Handy–Bessis bounds for a symmetric top in the potential −25 cos⁴θ − 3 cos⁶θ, with M = 3 and K = 2

A symmetric top, whose axis is at an angle θ to a field, has H = J² + V with V = −25 cos⁴θ − 3 cos⁶θ. Energies are in units of the rotational constant B, and leave out the constant (A − B)K². The angular momentum is M = 3 about the field and K = 2 about the axis, and J is not truncated. Bound the lowest level of this sector, E₀.

Bounds, including derived ones, are rounded outwards (lower ones down, upper ones up). Widths and widening factors come from the printed numbers, and keep two significant digits.

Let z = cos θ, with a prime for d/dz. The lowest state has no node, so μₜ = ∫zᵗ Gψ dz, with G = (1 − z)^(1/2) (1 + z)^(5/2), are the moments of a positive measure. For a test function Gh, (H − E)Gh = GR with
  R = (z² − 1)h″ + (8z − 4)h′ + (−3z⁶ − 25z⁴ + 12 − E)h.
At E = E₀, ∫GRψ dz = 0. Taking h = zᵗ gives
  −3μₜ₊₆ − 25μₜ₊₄ + [(t + 3)(t + 4) − E]μₜ − 4tμₜ₋₁ − t(t − 1)μₜ₋₂ = 0
With μ₀ = 1, in terms of E, μ₁, μ₂, μ₃, μ₄ and μ₅,
  μ₆ = (12 − E − 25μ₄)/3
  μ₇ = (−4 + 20μ₁ − Eμ₁ − 25μ₅)/3
  μ₈ = (−306 + 25E − 24μ₁ + 90μ₂ − 3Eμ₂ + 625μ₄)/9
  μ₉ = (100 − 518μ₁ + 25Eμ₁ − 36μ₂ + 126μ₃ − 3Eμ₃ + 625μ₅)/9

Their Hankel matrix must be positive, also when weighted by 1 − z². For instance,
  μ₄μ₆ − μ₅² = (12μ₄ − Eμ₄ − 25μ₄² − 3μ₅²)/3 ≥ 0
Where that fails, some h has R > 0, which the integral above forbids at E₀. At E = 0,
  h = z⁴ − z³ + 0.4z² − 0.1z + 0.12
  h′ = 4z³ − 3z² + 0.8z − 0.1
  h″ = 12z² − 6z + 0.8
  R = −3z¹⁰ + 3z⁹ − 26.2z⁸ + 25.3z⁷ − 10.36z⁶ + 2.5z⁵ + 53z⁴ − 58z³ + 12z² + 0.8z + 1.04
R is positive for −1 < z < 1. As h > 0 too, the local energy E + R/h exceeds E, and E₀ > 0 (Barta).
At E = 3.1,
  h = z⁸ − 2z⁷ + 1.6z⁶ − 0.3z⁵ + 0.04z³ + 0.122z² + 0.014z + 0.04264
  h′ = 8z⁷ − 14z⁶ + 9.6z⁵ − 1.5z⁴ + 0.12z² + 0.244z + 0.014
  h″ = 56z⁶ − 84z⁵ + 48z⁴ − 6z³ + 0.24z + 0.244
  R = −3z¹⁴ + 6z¹³ − 29.8z¹² + 50.9z¹¹ − 40z¹⁰ + 7.38z⁹ + 128.534z⁸ − 246.842z⁷ + 135.86208z⁶ + 24.58z⁵ − 43.066z⁴ + 7.556z³ + 2.8018z² − 0.9794z + 0.079496
R is positive for −1 < z < 1, with minimum 1.9×10⁻⁴ at z ≈ 0.842. Also h > 0, so E₀ > 3.1.
At E = 6,
  h = −z⁴ − 40z³ + 30z² − 20z + 1
  h′ = −4z³ − 120z² + 60z − 20
  h″ = −12z² − 240z + 60
  R = 3z¹⁰ + 120z⁹ − 65z⁸ + 1060z⁷ − 753z⁶ + 500z⁵ − 75z⁴ − 1424z³ + 1212z² − 280z + 26
R is positive for −1 < z < 1, with minimum 0.86 at z ≈ 0.721. Here h changes sign at z ≈ 0.0541. Kept only where h < 0, so that hR < 0, the test function is a trial state of energy below E, so E₀ < 6.
At E = 3.24,
  h = −z⁸ + 2z⁶ − 2.6z⁵ + 0.8z⁴ − 0.4z³ − 0.05z² − 0.226z − 0.082
  h′ = −8z⁷ + 12z⁵ − 13z⁴ + 3.2z³ − 1.2z² − 0.1z − 0.226
  h″ = −56z⁶ + 60z⁴ − 52z³ + 9.6z² − 2.4z − 0.1
  R = 3z¹⁴ + 19z¹² + 7.8z¹¹ − 52.4z¹⁰ + 66.2z⁹ − 148.61z⁸ + 42.678z⁷ + 231.016z⁶ − 221.126z⁵ + 36.258z⁴ + 23.696z³ − 6.138z² − 0.98776z + 0.28568
R is positive for −1 < z < 1, with minimum 0.0018 at z ≈ 0.640. Here h changes sign at z ≈ −0.287, so E₀ < 3.24.
The table has the best bounds found as more moments are used, each with an exactly checked h. Diagonalization guides the search for E. The interval's width is relative to the first excitation energy in this sector, E₁ − E₀ ≈ 12.0.

moments up to | matrix size | E₀ | width | seconds
z⁶ | 4 | [−16.2, 12.1] | 2.4 | 0.04
z⁸ | 5 | [−3.9, 9.5] | 1.1 | 0.04
z¹⁰ | 6 | [1.1, 5.4] | 0.36 | 0.05
z¹² | 7 | [2.78, 3.53] | 0.063 | 0.06
z¹⁴ | 8 | [3.11, 3.23] | 0.010 | 0.07
z¹⁶ | 9 | [3.160, 3.175] | 0.0013 | 0.09
z²⁰ | 11 | [3.16761, 3.16776] | 1.3×10⁻⁵ | 0.2
z²⁴ | 13 | [3.1676842, 3.1676853] | 9.2×10⁻⁸ | 0.2

With moments up to z¹²: leaving out the matrix weighted by 1 − z² widens the interval to [−421.9, 4.3], by a factor of 570.

E₀ is concave in the coefficient of z⁶ in V, with slope ⟨z⁶⟩. The same method gives E₀ ≥ 2.802314 at −4 and E₀ ≥ 3.525435 at −2. The chords to E₀ ≤ 3.1676853 at −3 put ⟨z⁶⟩ in [0.3577, 0.3654], and diagonalization gives 0.3616.

Perturbation theory about the free top multiplies its lowest state by 1 + h₁ + h₂ + …, with
  h₁ = (11195z + 8000z² + 4260z³ + 7740z⁴ + 198z⁵ + 495z⁶)/12870
Its partial sums, of the terms as rounded, compare with the best bounds on E₀ as follows.

order | energy term | sum | (sum − nearer bound)/(E₁ − E₀)
0 and 1 | 3122/429 ≈ 7.2774 | 7.2774 | 0.34
2 | ≈ −3.2330 | 4.0444 | 0.073
3 | ≈ −1.5480 | 2.4964 | −0.056
4 | ≈ −0.0008 | 2.4956 | −0.056
5 | ≈ 0.6968 | 3.1924 | 0.0021
6 | ≈ 0.4367 | 3.6291 | 0.038

Let E* be the lowest level for M = 4. With test functions (1 − z) (1 + z)³ h,
  R = (z² − 1)h″ + (10z − 4)h′ + (−3z⁶ − 25z⁴ + 20 − E)h
  −3μₜ₊₆ − 25μₜ₊₄ + [(t + 4)(t + 5) − E]μₜ − 4tμₜ₋₁ − t(t − 1)μₜ₋₂ = 0
  μ₆ = (20 − E − 25μ₄)/3
  μ₇ = (−4 + 30μ₁ − Eμ₁ − 25μ₅)/3
  μ₈ = (−506 + 25E − 24μ₁ + 126μ₂ − 3Eμ₂ + 625μ₄)/9
At E = 15.2,
  h = z⁶ − z⁵ + 0.5z⁴ + 0.2z² + 0.03z + 0.15
  h′ = 6z⁵ − 5z⁴ + 2z³ + 0.4z + 0.03
  h″ = 30z⁴ − 20z³ + 6z² + 0.4
  R = −3z¹² + 3z¹¹ − 26.5z¹⁰ + 25z⁹ − 13.1z⁸ − 0.09z⁷ + 89.35z⁶ − 99.55z⁵ + 14.65z⁴ + 12z³ − 0.64z² − 1.156z + 0.2
R is positive for −1 < z < 1, with minimum 0.0066 at z ≈ 0.697. Also h > 0, so E* > 15.2.
At E = 16,
  h = −z⁶ − 10z⁵ + 7z⁴ − 5z³ − z² − 2.2z − 2.22
  h′ = −6z⁵ − 50z⁴ + 28z³ − 15z² − 2z − 2.2
  h″ = −30z⁴ − 200z³ + 84z² − 30z − 2
  R = 3z¹² + 30z¹¹ + 4z¹⁰ + 265z⁹ − 172z⁸ + 131.6z⁷ − 62.34z⁶ − 661z⁵ + 677.5z⁴ − 112z³ − 50z² + 7.2z + 1.92
R is positive for −1 < z < 1, with minimum 0.11 at z ≈ 0.382. Here h changes sign at z ≈ −0.501, so E* < 16.
Moments up to z²⁴ put E* in [15.6756883, 15.6756889], and E* − E₀ in [12.5080030, 12.5080047].